Density-matrix conditions for a ring of 10 sites in the Hubbard model

The 10 sites have one orbital each, and the 10 bonds are 1–2–…–10 and 1–10. The Hamiltonian is H = −t Σ hᵢⱼ + U Σ nᵢ↑nᵢ↓, where hᵢⱼ = Σσ (c†ᵢσ cⱼσ + h.c.) hops along a bond. Here t = 1 and U = 8, so energies are in units of t.

We bound E₀, the lowest energy of this finite lattice model with nine electrons and any spin, by minimizing ⟨H⟩ under conditions that every two-electron density matrix obeys. The dual solutions are verified in interval arithmetic.

Bounds are rounded outwards (lower ones down, upper ones up). Gaps, gains and their percentages come from the printed numbers.

The one-electron levels are ±2, ±1.618 (twice) and ±0.618 (twice), so nine free electrons leave an open shell, with three in the two orbitals at −0.618. The best determinant found gives E₀ ≤ −3.416 and a Lanczos vector of spin 1/2 over 52,920 determinants gives E₀ ≤ −4.803, a correlation energy of 1.387.

Averaged over spin rotations and the 20 permutations of the sites that preserve H, the one- and two-electron density matrices have 177 distinct entries, which fix ⟨H⟩ and are tied by ⟨Σnᵢ⟩ = 9 and ⟨c†c(Σnᵢ − 9)⟩ = 0. Condition D asks for ⟨A†A⟩ ≥ 0 for every combination A of products cc, which gives blocks of 55 singlet and 45 triplet pairs. Alone, it lets all 36 electron pairs take the ground state of two electrons with the one-body terms divided by 8. That energy is at least −0.4762 for a singlet and −0.4523 for a triplet, so E₀ ≥ 36×(−0.4762) = −17.1432. This puts 7.27 electrons in one orbital.

Q does the same for c†c†, and G for c†c less a constant, with 100 charge and 100 spin operators. T1 and T2 ask for ⟨A†A + AA†⟩ ≥ 0 with A made of ccc or of c†cc, in which three-electron terms cancel; T2 has 1000 spin-½ and 450 spin-3/2 operators. Symmetry splits the blocks further.

conditions | largest block | seconds | E₀ ≥ | gap/correlation energy
DQ | 18 | 0.2 | −9.078 | 308%
DG | 26 | 0.4 | −6.546 | 126%
DQG | 26 | 0.5 | −6.224 | 102%
DQG + T1 | 83 | 2.0 | −5.567 | 55%
DQG + T2 terms within a bond | 26 | 0.5 | −6.037 | 89%
DQG + T2 terms on any two sites | 72 | 1 | −5.518 | 52%
DQG + T1 + T2 | 252 | 25 | −5.178 | 27%
DQG at Sᶻ = ½, without the spin average | 52 | 3.1 | −6.123 | 95%

The optima found violate the missing conditions by these lowest eigenvalues, for A with a unit vector of coefficients over distinct products of spin orbitals.

optimum | Q (singlet, triplet) | G (charge, spin) | T1 (spin ½, 3/2) | T2 (spin ½, 3/2)
D | −3.0, −3.0 | −7.8, −25 | −3.4, −3.4 | −25, −25
DQ | imposed | −0.69, −0.71 | −0.15, −0.093 | −0.80, −0.79
DG | −0.093, −0.015 | imposed | −0.13, −0.047 | −0.17, −0.099
DQG | imposed | imposed | −0.094, −0.064 | −0.12, −0.076
DQG + T1 | imposed | imposed | imposed | −0.041, −0.056

A most violated T2 operator at the DQG optimum has 1%, 34% and 65% of its weight on one, two and three sites. Of the 1.046 that T1 and T2 gain together, T1 alone brings 63% and T2 within bonds 18%. Taking one block out of DQG lowers its unrounded bound by 1.221 for D's singlets, 0.441 for G's spin block, 0.319 for Q's singlets, 0.127 for G's charge block and 0.034 for D's triplets, and by under 0.001 for Q's triplets. Some of the uncertified optimal moments compare with the symmetry-averaged trial state's as follows.

moment | DQ | DQG | all five | trial state
⟨n₁↑n₁↓⟩ | 0.010 | 0.020 | 0.031 | 0.031
⟨h₁₂⟩ | 0.991 | 0.781 | 0.769 | 0.730
⟨S₁·S₂⟩ | −0.768 | −0.345 | −0.317 | −0.310
natural occupation 4 | 1.313 | 1.121 | 1.113 | 1.185
natural occupation 5 | 1.313 | 1.121 | 1.113 | 1.185
natural occupation 6 | 0.187 | 0.441 | 0.369 | 0.390

As U varies, the first three rungs give these lower bounds.

U | best determinant | trial spin | E₀ ≤ | DQ | DG | DQG | last gap/correlation energy
−4 | −21.336 | 1/2 | −22.853 | −144.926 | −24.164 | −24.114 | 83%
1 | −10.334 | 1/2 | −10.491 | −11.089 | −10.622 | −10.571 | 51%
2 | −8.366 | 1/2 | −8.982 | −10.448 | −9.346 | −9.256 | 44%
4 | −5.336 | 1/2 | −6.853 | −9.731 | −7.763 | −7.611 | 50%
8 | −3.416 | 1/2 | −4.803 | −9.078 | −6.546 | −6.224 | 102%
16 | −2.480 | 1/2 | −3.459 | −8.603 | −5.926 | −5.415 | 200%